Limits on short-range order in an alloy on the maple-leaf lattice

The infinite maple-leaf lattice consists of the integer points (x, y) with x + 3y not divisible by 7, with metric R² = x² + xy + y². A fraction θ of the sites hold solute atoms (n = 1), and the rest host atoms (n = 0). Each symmetry class of pairs has a mean P = ⟨nᵢnⱼ⟩ and a Warren–Cowley parameter α = (P − θ²)/(θ − θ²).

class | R² | example | pairs per site
1 | 1 | (1,0) to (2,0) | 1
1′ | 1 | (1,0) to (0,1) | 1
1″ | 1 | (0,1) to (1,1) | 1/2
3 | 4 | (1,0) to (3,0) | 1

Bound α₃ from both sides, over all arrangements with (θ, α₁, α₁′, α₁″) = (1/2, −0.3, −0.4, 0.6), (1/6, 0.35, 0.15, −0.15), (1/6, −0.2, 0.1, 0.35), (1/4, 0.8, 0.2, 0) or (1/2, −0.15, 0, −0.5).

An inequality that holds in every state of a small cluster can be averaged over all the cluster's symmetry images. That makes it a linear constraint on the moments (θ, P₁, P₁′, P₁″, P₃) in any configuration, periodic or not. Below, a, b, c, … are the values on a cluster's sites, in order, and brackets give the classes of their pairs. Coexisting domains of periodic structures attain any weighted mean of their moments.

For (1/2, −0.3, −0.4, 0.6), P = (1 + α)/4.
On the equilateral triangle a (1,0), b (2,0), c (1,1) [all pairs in class 1], the integer N = a+b+c has ⟨N⟩ = 3θ and ⟨N²⟩ = 3θ + 6P₁, so (N−1)(N−2) ≥ 0 gives L₁ = 1 − 3θ + 3P₁ ≥ 0.
P₁ = (3θ + L₁ − 1)/3 ≥ 1/6, so α₁ ≥ −1/3. Let I be solute atoms only where 2x − y ≡ 3, 4 mod 7 (6-site cell), with moments (1/3, 0, 0, 1/3, 0). Let II be host atoms only where 2x − y ≡ 1, 6 mod 7 (6-site cell), with moments (2/3, 1/3, 1/3, 2/3, 1/3). The mixture (1/2) I + (1/2) II attains it.
On (1,0), (2,0) [in class 1], L₂ = ⟨b(1−a)⟩ = θ − P₁ ≥ 0.
P₁ = θ − L₂ ≤ 1/2, so α₁ ≤ 1. Let III be the pure host, with moments (0, 0, 0, 0, 0). Let IV be the pure solute, with moments (1, 1, 1, 1, 1). The mixture (1/2) III + (1/2) IV attains it.

Now fix α₁ = −0.3, so that P₁ = 7/40.
Trivially P₁′ ≥ 0, so α₁′ ≥ −1. Let V be solute atoms only where 2x − y ≡ 1, 2, 5, 6, 10, 11 mod 14 (12-site cell), with moments (1/2, 1/6, 0, 1/3, 1/3). Let VI be solute atoms only where 2x − y ≡ 3, 5, 6 mod 7 (6-site cell), with moments (1/2, 1/2, 0, 0, 0). The mixture (39/40) V + (1/40) VI attains it.
On (1,0), (0,1) [in class 1′], L₃ = ⟨a(1−b)⟩ = θ − P₁′ ≥ 0.
P₁′ = θ − L₃ ≤ 1/2, so α₁′ ≤ 1. Let VII be solute atoms only where x − 4y ≡ 1, 4, 5, 16, 17, 20 mod 21 (18-site cell), with moments (1/3, 0, 1/3, 0, 0). Let VIII be host atoms only where x − 4y ≡ 1, 4, 5, 16, 17, 20 mod 21 (18-site cell), with moments (2/3, 1/3, 2/3, 1/3, 1/3). The mixture (1/40) III + (9/20) VII + (21/40) VIII attains it.

Now fix α₁′ = −0.4, so that P₁ = 7/40 and P₁′ = 3/20.
On the equilateral triangle a (1,0), b (0,1), c (1,1) [ac in class 1; ab in 1′; bc in 1″], (a+b+c−1)(a+b+c−2) ≥ 0 gives L₄ = 1 − 3θ + P₁ + P₁′ + P₁″ ≥ 0.
P₁″ = 3θ + L₄ − 1 − P₁ − P₁′ ≥ 7/40, so α₁″ ≥ −3/10. Let IX be solute atoms only where 2x − y ≡ 2, 4, 6 mod 7 (6-site cell), with moments (1/2, 1/6, 1/3, 0, 1/3). The mixture (21/40) V + (9/20) IX + (1/40) VI attains it.
On the sites of L₄, (a+b−c)(a+b−c−1) ≥ 0 gives L₅ = θ − P₁ + P₁′ − P₁″ ≥ 0.
P₁″ = θ − P₁ + P₁′ − L₅ ≤ 19/40, so α₁″ ≤ 9/10. The mixture (9/20) I + (3/40) V + (1/40) VI + (9/20) II attains it.

Now fix α₁″ = 0.6, so that P₁ = 7/40, P₁′ = 3/20 and P₁″ = 2/5.
On (1,0), (2,0), (3,0) [ab in 1; bc in 1′; ac in 3], (a+b+c−1)(a+b+c−2) ≥ 0 gives L₆ = 1 − 3θ + P₁ + P₁′ + P₃ ≥ 0.
P₃ = 3θ + L₆ − 1 − P₁ − P₁′ ≥ 7/40, so α₃ ≥ −3/10. Let X be host atoms only where x − 4y ≡ 1, 4, 10, 13, 16, 17, 19 mod 21 (18-site cell), with moments (11/18, 5/18, 1/3, 2/9, 2/9). The mixture (63/160) I + (21/160) V + (1/40) VI + (27/160) X + (9/32) II attains it.
On the sites of L₆, (b+c−a)(b+c−a−1) ≥ 0 gives L₇ = θ − P₁ + P₁′ − P₃ ≥ 0.
P₃ = θ − P₁ + P₁′ − L₇ ≤ 19/40, so α₃ ≤ 9/10. Let XI be solute atoms only at (0,−1), (2,−1), (0,1), (2,1), (0,3), (0,5), with periods (6,−2), (2,4) (24-site cell), with moments (1/4, 0, 0, 0, 1/4). Let XII be solute atoms only where x − 4y ≡ 1, 3, 4, 6, 12, 16 mod 21 (18-site cell), with moments (1/3, 0, 0, 1/3, 1/3). Let XIII be solute atoms only where y ≡ 0 mod 2 (12-site cell), with moments (1/2, 1/6, 1/6, 1/6, 1/2). Let XIV be host atoms only where x − 4y ≡ 1, 3, 4, 6, 12, 16 mod 21 (18-site cell), with moments (2/3, 1/3, 1/3, 2/3, 2/3). The mixture (1/10) XI + (9/40) XII + (3/20) V + (3/20) XIII + (3/8) XIV attains it. These bounds on α₃ span 60% of a lone pair's range, −1 to 1.

For (1/6, 0.35, 0.15, −0.15), P = (1 + 5α)/36, so P₁ = 11/144, P₁′ = 7/144 and P₁″ = 1/144.
Trivially P₃ ≥ 0, so α₃ ≥ −1/5. Let XV be solute atoms only where x − y ≡ 0 mod 3 (18-site cell), with moments (1/3, 0, 0, 0, 0). Let XVI be solute atoms only where 2x − y ≡ 1, 2, 4, 9, 10, 11, 12, 17, 19, 20, 22, 27 mod 28 (24-site cell), with moments (1/2, 1/3, 1/6, 1/3, 0). The mixture (167/288) III + (1/8) XV + (13/96) VII + (1/48) XVI + (5/36) VI attains it.
P₃ = θ − P₁ + P₁′ − L₇ ≤ 5/36, so α₃ ≤ 4/5. Let XVII be solute atoms only where 2x − y ≡ 1, 2, 4, 6, 10, 12 mod 14 (12-site cell), with moments (1/2, 1/3, 1/6, 0, 1/3). Let XVIII be solute atoms only where 2x − y ≡ 1, 2, 3, 4, 5, 6, 9, 11, 13, 22, 24, 26 mod 28 (24-site cell), with moments (1/2, 1/3, 1/3, 1/6, 1/2). The mixture (41/72) III + (7/36) XI + (1/72) IX + (13/72) XVII + (1/24) XVIII only reaches 23/30. These bounds on α₃ span 83% of a lone pair's range, −1/5 to 1.

For (1/6, −0.2, 0.1, 0.35), P = (1 + 5α)/36, so P₁ = 0, P₁′ = 1/24 and P₁″ = 11/144.
Trivially P₃ ≥ 0, so α₃ ≥ −1/5. The mixture (1/2) III + (7/48) XV + (11/48) I + (1/8) VII attains it.
On the sites of L₆, (a+b−c)(a+b−c−1) ≥ 0 gives L₈ = θ + P₁ − P₁′ − P₃ ≥ 0.
P₃ = θ + P₁ − P₁′ − L₈ ≤ 1/8, so α₃ ≤ 7/10. The mixture (65/144) III + (7/36) XI + (11/48) XII + (1/8) VII attains it. These bounds on α₃ span 75% of a lone pair's range, −1/5 to 1.

For (1/4, 0.8, 0.2, 0), P = (1 + 3α)/16, so P₁ = 17/80, P₁′ = 1/10 and P₁″ = 1/16.
On the sites of L₆, (a−b+c)(a−b+c−1) ≥ 0 gives L₉ = θ − P₁ − P₁′ + P₃ ≥ 0.
P₃ = P₁ + P₁′ + L₉ − θ ≥ 1/16, so α₃ ≥ 0. Let XIX be solute atoms only where x − 4y ≡ 1, 2, 4, 5, 8, 11, 16, 17, 20 mod 21 (18-site cell), with moments (1/2, 1/6, 1/3, 0, 0). The mixture (9/16) III + (9/80) XIX + (21/80) VI + (1/16) IV attains it.
P₃ = θ − P₁ + P₁′ − L₇ ≤ 11/80, so α₃ ≤ 2/5. The mixture (9/16) III + (9/40) XVII + (3/20) VI + (1/16) IV attains it. These bounds on α₃ span 30% of a lone pair's range, −1/3 to 1.

For (1/2, −0.15, 0, −0.5), P = (1 + α)/4, so P₁ = 17/80, P₁′ = 1/4 and P₁″ = 1/8.
P₃ = 3θ + L₆ − 1 − P₁ − P₁′ ≥ 3/80, so α₃ ≥ −17/20. The mixture (9/80) XV + (9/20) XIX + (21/80) XVI + (1/160) VI + (27/160) X attains it.
On a (0,3), b (0,1), c (1,1), d (3,1), e (2,2), f (0,4) [bc, de, fa in 1″; ab, cd, ef in 3], one of a = b, b ≠ c, c = d, d ≠ e, e = f, f ≠ a must fail. Their failure rates obey 3(2θ − 2P₃) + 3(1 − 2θ + 2P₁″) ≥ 1, or L₁₀ = 1 + 3P₁″ − 3P₃ ≥ 0.
P₃ = (1 + 3P₁″ − L₁₀)/3 ≤ 11/24, so α₃ ≤ 5/6. The mixture (39/80) XIII + (19/80) IX + (1/80) XVII + (21/80) XVIII attains it. These bounds on α₃ span 84% of a lone pair's range, −1 to 1.

The searches whose results were kept took 0.02 s, with candidate clusters and inequalities already listed.